The hyperfine ground state of a copper complex with 18 nuclei

A spin 1/2, S₁, has H = Σ A S₁·I (model values, MHz) with 1 × ⁶³Cu (I = 3/2, A = 60), 4 × ³¹P (I = 1/2, A = 6), 1 × ³⁵Cl (I = 3/2, A = 5), 8 × ³¹P (I = 1/2, A = 4) and 4 × ³⁵Cl (I = 3/2, A = 3). Bound the lowest energy E₀.

Bounds are rounded outwards (lower ones down, upper ones up), term by term in the sums for δ. Errors come from the printed bounds.

E₀ is at least the sum of the minima of H's parts, and for spins a ≤ b a dot product lies between −a(b+1) and ab. Nucleus by nucleus, E₀ ≥ −60×(1/2)×(3/2 + 1) − 4×6×(1/2)×(1/2 + 1) − 5×(1/2)×(3/2 + 1) − 8×4×(1/2)×(1/2 + 1) − 4×3×(1/2)×(3/2 + 1) = −138.25.

Call the groups' total spins S₂ to S₆. A star of bonds has no sign problem, so by Perron–Frobenius the ground state has each at its largest size, K = 3/2 for S₂, 4×1/2 = 2 for S₃, 3/2 for S₄, 8×1/2 = 4 for S₅ and 4×3/2 = 6 for S₆. Lieb–Mattis gives its total spin, S = |3/2 + 2 + 3/2 + 4 + 6 − 1/2| = 29/2. The collinear state gives E₀ ≤ −(1/2)×(60×3/2 + 6×2 + 5×3/2 + 4×4 + 3×6) = −71.75, and group by group E₀ ≥ −60×(1/2)×(3/2 + 1) − 6×(1/2)×(2 + 1) − 5×(1/2)×(3/2 + 1) − 4×(1/2)×(4 + 1) − 3×(1/2)×(6 + 1) = −110.75.

Slice the couplings into nested layers, each with one coupling to a sum of spins S(…):
  54 S₁·S₂ ≥ −54×(1/2)×(3/2 + 1) = −67.5
  S₁·S(2,3) ≥ −1×(1/2)×(7/2 + 1) = −2.25
  S₁·S(2,3,4) ≥ −1×(1/2)×(5 + 1) = −3
  S₁·S(2,3,4,5) ≥ −1×(1/2)×(9 + 1) = −5
  3 S₁·S(2…6) ≥ −3×(1/2)×(15 + 1) = −24
So E₀ ≥ −101.75.

For spin 1/2 and A > 0 the ground state has every group up and the central spin down, mixed with single flip-flops. Its energy is −ΣAK/2 − δ, where the secular equation reads δ = Σ A²K/(2ΣAK + 2δ − A). Here 2ΣAK = 287 and A²K = 60²×3/2 = 5400, 6²×2 = 72, 5²×3/2 = 37.5, 4²×4 = 64, 3²×6 = 54. The right side falls with δ, so upper and lower bounds alternate, starting from half the largest A:
  δ ≤ 30 gives δ ≥ 5400/287 + 72/341 + 37.5/342 + 64/343 + 54/344 ≥ 18.81 + 0.21 + 0.1 + 0.18 + 0.15 = 19.45
  δ ≥ 19.45 gives δ ≤ 5400/265.9 + 72/319.9 + 37.5/320.9 + 64/321.9 + 54/322.9 ≤ 20.31 + 0.23 + 0.12 + 0.2 + 0.17 = 21.03
  δ ≤ 21.03 gives δ ≥ 5400/269.06 + 72/323.06 + 37.5/324.06 + 64/325.06 + 54/326.06 ≥ 20.069 + 0.222 + 0.115 + 0.196 + 0.165 = 20.767
  δ ≥ 20.767 gives δ ≤ 5400/268.534 + 72/322.534 + 37.5/323.534 + 64/324.534 + 54/325.534 ≤ 20.11 + 0.224 + 0.116 + 0.198 + 0.166 = 20.814
So E₀ ≥ −(287/4 + 20.814) = −92.564, and E₀ ≤ −92.517.

From above, couple spins of sizes a and b to c (a ⊗ b → c), step by step. In a coupled state Sᵢ acts as gᵢS(X) (projection theorem), with g = 1 at first. Joining X to Y adds the energy G times the product S(X)·S(Y), where G = Σ A gᵢgⱼ over the bonds between them:
  Align S(3,4,5,6) to 27/2: g = 1/9 for spin 3/2, 4/27 for spin 2, 8/27 for spin 4 and 4/9 for spin 6.
  S₁ with S₂, 1/2 ⊗ 3/2 → 1: product (2 − 0.75 − 3.75)/2 = −1.25, G = 60, energy −75; g scales by (0.75 − 1.25)/2 = −1/4 and 5/4.
  S(1,2) with S(3,4,5,6), 1 ⊗ 27/2 → 29/2: product (224.75 − 2 − 195.75)/2 = 13.5, G = 6×(−1/4)×(4/27) + 5×(−1/4)×(1/9) + 4×(−1/4)×(8/27) + 3×(−1/4)×(4/9) = −107/108, energy −13.375.
So E₀ ≤ −75 − 13.375 = −88.375, with S = 29/2.

Diagonalizing 6 states certifies −92.5555 ≤ E₀ ≤ −92.5554 MHz. Measured from the upper end, and relative to the 20.8054 that it gains below the collinear state, the errors are 220% for nuclei, 87% for groups, 44% for layers, 0.041% for δ's lower bound on E₀ and 20% for the coupled state. At total Sᶻ = 29/2, ⟨Sᶻ⟩ ≈ −0.367 for S₁, 1.370 for S₂, 1.999 for S₃, 1.499 for S₄, 3.999 for S₅ and 5.999 for S₆, which add up to it apart from rounding.